Sharing out the kinetic energy in H₈⁷⁺ as a piece of the diamond lattice

Nuclei 1–8, each of charge 1, are fixed at (0,0,2), (1,1,1), (1,3,3), (2,2,2), (3,3,1), (4,2,0), (4,4,2) and (5,5,1), in units of 0.6/√3. An electron in ℝ³, at distances r₁, …, r₈ from them, has H = −½Δ − 1/r₁ − … − 1/r₈ in atomic units. How well do fragments of fewer than 8 nuclei bound its ground energy E from below?

Bounds are rounded outwards (lower ones down, upper ones up). Gaps, and the percentages of them closed, come from the printed bounds.

The point group Ci makes the sites within {1,8}, {2,7}, {3,6} and {4,5} equivalent. The distances are
site | to 1 | to 2 | to 3 | to 4 | to 5 | to 6 | to 7 | to 8
1 | 0 | 0.6 | 1.15 | 0.980 | 1.51 | 1.70 | 1.96 | 2.47
2 | 0.6 | 0 | 0.980 | 0.6 | 0.980 | 1.15 | 1.51 | 1.96
3 | 1.15 | 0.980 | 0 | 0.6 | 0.980 | 1.51 | 1.15 | 1.70
4 | 0.980 | 0.6 | 0.6 | 0 | 0.6 | 0.980 | 0.980 | 1.51

If H is an average of Hamiltonians with charges on fewer sites, E is at least the average of their ground energies, since H's ground state is a trial state for each of these fragments. If each fragment's weight is shared among its images under Ci, it's enough to match the total charges 2 on {1,8}, 2 on {2,7}, 2 on {3,6} and 2 on {4,5}. Single atoms do best with charge 8 each and the weights 1/4, 1/4, 1/4 and 1/4, which gives E ≥ −32. For more sites, a search with linear programs picks weights, and charges in steps of 0.5. Beyond pairs it skips some sets of sites, favouring the most spread out. Pairs are certified in spheroidal coordinates, larger fragments by Birman–Schwinger.

With nearest-neighbour pairs:
−½Δ − 4/r₁ − 4/r₂ (sites 0.6 apart) ≥ −16.22, weight 1/2
−½Δ − 4/r₃ − 4/r₄ (sites 0.6 apart) ≥ −16.22, weight 1/2
The charges add up: (1/2)(4) = 2 on {1,8}; (1/2)(4) = 2 on {2,7}; (1/2)(4) = 2 on {3,6}; (1/2)(4) = 2 on {4,5}. So E ≥ −(1/2)(16.22) − (1/2)(16.22) ≥ −16.22.

With all pairs:
−½Δ − 4/r₁ − 4/r₅ (sites 1.51 apart) ≥ −10.84, weight 1/2
−½Δ − 4/r₂ − 4/r₇ (sites 1.51 apart) ≥ −10.84, weight 1/4
−½Δ − 4/r₃ − 4/r₆ (sites 1.51 apart) ≥ −10.84, weight 1/4
The charges add up: (1/2)(4) = 2 on {1,8}; (1/4)(8) = 2 on {2,7}; (1/4)(8) = 2 on {3,6}; (1/2)(4) = 2 on {4,5}. So E ≥ −(1/2)(10.84) − (1/4)(10.84) − (1/4)(10.84) ≥ −10.84.

With triples:
−½Δ − 2.5/r₁ − 2/r₃ − 2.5/r₅ (sites 1.15, 1.51, 0.980 apart) ≥ −7.56, weight 3/23
−½Δ − 3/r₁ − 2.5/r₃ − 3/r₅ ≥ −9.87, weight 31/69
−½Δ − 2.5/r₁ − 2/r₄ − 2.5/r₇ (sites 0.980, 1.96, 0.980 apart) ≥ −7.39, weight 3/23
−½Δ − 3/r₂ − 2.5/r₃ − 3/r₇ (sites 0.980, 1.51, 1.15 apart) ≥ −9.87, weight 17/69
−½Δ − 2/r₂ − 1.5/r₄ − 2.5/r₇ (sites 0.6, 1.51, 0.980 apart) ≥ −6.76, weight 1/23
The charges add up: (3/23)(2.5) + (31/69)(3) + (3/23)(2.5) = 2 on {1,8}; (3/23)(2.5) + (17/69)(6) + (1/23)(4.5) = 2 on {2,7}; (3/23)(2) + (31/69)(2.5) + (17/69)(2.5) = 2 on {3,6}; (3/23)(2.5) + (31/69)(3) + (3/23)(2) + (1/23)(1.5) = 2 on {4,5}. So E ≥ −(3/23)(7.56) − (31/69)(9.87) − (3/23)(7.39) − (17/69)(9.87) − (1/23)(6.76) ≥ −9.11.

With quadruples:
−½Δ − 2/r₁ − 2/r₄ − 2/r₆ − 2/r₇ (sites 0.980, 1.70, 1.96, 0.980, 0.980, 0.980 apart) ≥ −8.45, weight 1
Its images average to H, so E ≥ −8.45.

All 8 nuclei together, with 9 Sturmian shells each, give −8.1589 ≤ E ≤ −8.1492 in 2.2 s. Gaps are measured from −8.1492.
fragments | site sets tried | lower | gap/(−E) | previous gap closed | added time
atoms | 4 | −32 | 293% | – | –
nearest-neighbour pairs | 4 | −16.22 | 99% | 66% | 0.1 s
all pairs | 16 | −10.84 | 33% | 67% | 0.7 s
triples | 16 | −9.11 | 12% | 64% | 25 s
quadruples | 13 | −8.45 | 3.7% | 69% | 20 s

By weight, the chosen pairs are 1.51 apart, against 1.16 over all 28 pairs. Searching again without one pair and its equivalents takes −10.84 to −11.48 for {1,5}, −11.26 for {3,6} and −11.16 for {2,7}. The pair bound lets each fragment choose its own state, with these uncertified moments:
state | ⟨−½Δ⟩ | ⟨1/r⟩ at 1,8 | ⟨1/r⟩ at 2,7 | ⟨1/r⟩ at 3,6 | ⟨1/r⟩ at 4,5
{1,5}, charges 4, 4 | 7.35 | 2.27 | – | – | 2.27
{2,7}, charges 4, 4 | 7.35 | – | 2.27 | – | –
{3,6}, charges 4, 4 | 7.35 | – | – | 2.27 | –
all 8 | 2.3 | 0.858 | 1.30 | 1.25 | 1.84
On average they pay 7.35 of kinetic energy for 18.2 of attraction, where the real state pays 2.3 for 10.4.

The nuclei repel by at least 28.56, so the −16.22 from nearest-neighbour pairs, unlike the atoms' bound, puts this geometry above −0.5, the energy of hydrogen and 7 distant bare nuclei.